Two bosons in a triple well, in one dimension

Two bosons (ħ = m = 1) move in the continuum on the whole line, in the potential v(x) = −4 exp(−(x + 2.5)²/0.5625) − 4.5 exp(−(x − 0.5)²/0.5625) − 4 exp(−(x − 2.5)²/0.5625). They have the Gaussian repulsion w(r) = 4 exp(−r²). E is the lowest level, and E′ the second level.

Bounds, including those on v, orbital energies and Onsager's cost, are rounded outwards (lower ones down, upper ones up). Gaps come from the printed numbers.

Cutting the line at ±6 with Neumann conditions can only lower E, and v ≥ −0.001 outside. With one or two particles out there, their repulsion dropped and the rest bounded as below, the energy is at least −2.941 − 0.001 = −2.942 or −2 × 0.001 = −0.002. So a lower bound for |x| < 6 holds on the whole line, up to −2.942.

Inside the cuts, orbitals 1 to 3 have energies of at least −2.941, −2.454, −2.428. Dropping w gives E ≥ −2 × 2.941 = −5.882.

Onsager: w is positive definite, so the two particles with countercharges 0.5, 0.6 and 0.5 at −2.5, 0.5 and 2.5 have energy ≥ 0, self-terms included. In place of their repulsion, v gains 0.5w(|x + 2.5|) + 0.6w(|x − 0.5|) + 0.5w(|x − 2.5|), at a cost of ½(2 + 0.5² + 0.6² + 0.5²)w(0) + 0.3w(2) + 0.3w(3) + 0.25w(5) ≤ 5.743. The new levels inside the cuts give E ≥ −2 × 0.922 − 5.743 = −7.587, worse than dropping w.

A preliminary trial state gives E ≤ −5.37. Bazley's inequality w ≥ P[P(w + c)⁻¹P]⁻¹P − c holds for any projection P and shift c > 0. If P keeps the orbital products with energy under the cutoff −5.37 + c, all others stay at or above −5.37, and a finite matrix gives the bound. For the orbitals (1,1) alone, ⟨w⟩ ≈ 2.416 would become 1/0.26037 − 2 ≈ 1.841 at c = 2. The cutoff −3.37 keeps seven states and gives −5.376. The best trial state's main configurations in the first eight orbitals have these uncertified weights.
orbitals | energy | in that matrix's lowest state | in the best trial state
(1,2) | −2.941 − 2.454 = −5.395 | 0.8112 | 0.8124
(1,3) | −2.941 − 2.428 = −5.369 | 0.1812 | 0.1798
(1,1) | −2 × 2.941 = −5.882 | 0.0056 | 0.0054
(2,2) | −2 × 2.454 = −4.908 | 0.0017 | 0.0017
all others | – | 0.0003 | 0.0007

Rayleigh–Ritz with walls at ±6 gives upper bounds, and gaps are relative to w's effect, 0.507.
c | cutoff | Neumann states | lower | upper | gap | time
2 | −3.37 | 7 | −5.3760 | −5.3725 | 0.69% | 50 ms
5 | −0.37 | 32 | −5.37501 | −5.37463 | 0.075% | 60 ms
10 | 4.63 | 97 | −5.374936 | −5.374890 | 0.0091% | 70 ms
30 | 24.63 | 336 | −5.3749299 | −5.3749218 | 0.0016% | 0.22 s
Neumann cuts at ±3 give −6.096 inside and −5.673 outside, and walls there give −4.486. Neumann cuts at ±4 give −5.397 inside and −3.016 outside, and walls there give −5.354. Altogether −5.3749299 ≤ E ≤ −5.3749218.

The same method encloses the other states.
state | bound without w (inside the cuts) | main orbitals and weight | lower | upper | minus E
second level | −5.395 | (1,3), 38% | −5.126342 | −5.126327 | [0.2485798, 0.2486029]
third level | −5.369 | (2,3), 43% | −4.874590 | −4.874576 | [0.5003318, 0.5003539]

Other repulsions give:
w | E | E′ − E
0.4 exp(−r²) | [−5.66498, −5.66497] | [0.27696, 0.27699]
exp(−r²) | [−5.45680, −5.45679] | [0.07378, 0.07380]
2 exp(−r²) | [−5.38337, −5.38335] | [0.09587, 0.09591]
6 exp(−r²) | [−5.36835, −5.36833] | [0.34719, 0.34724]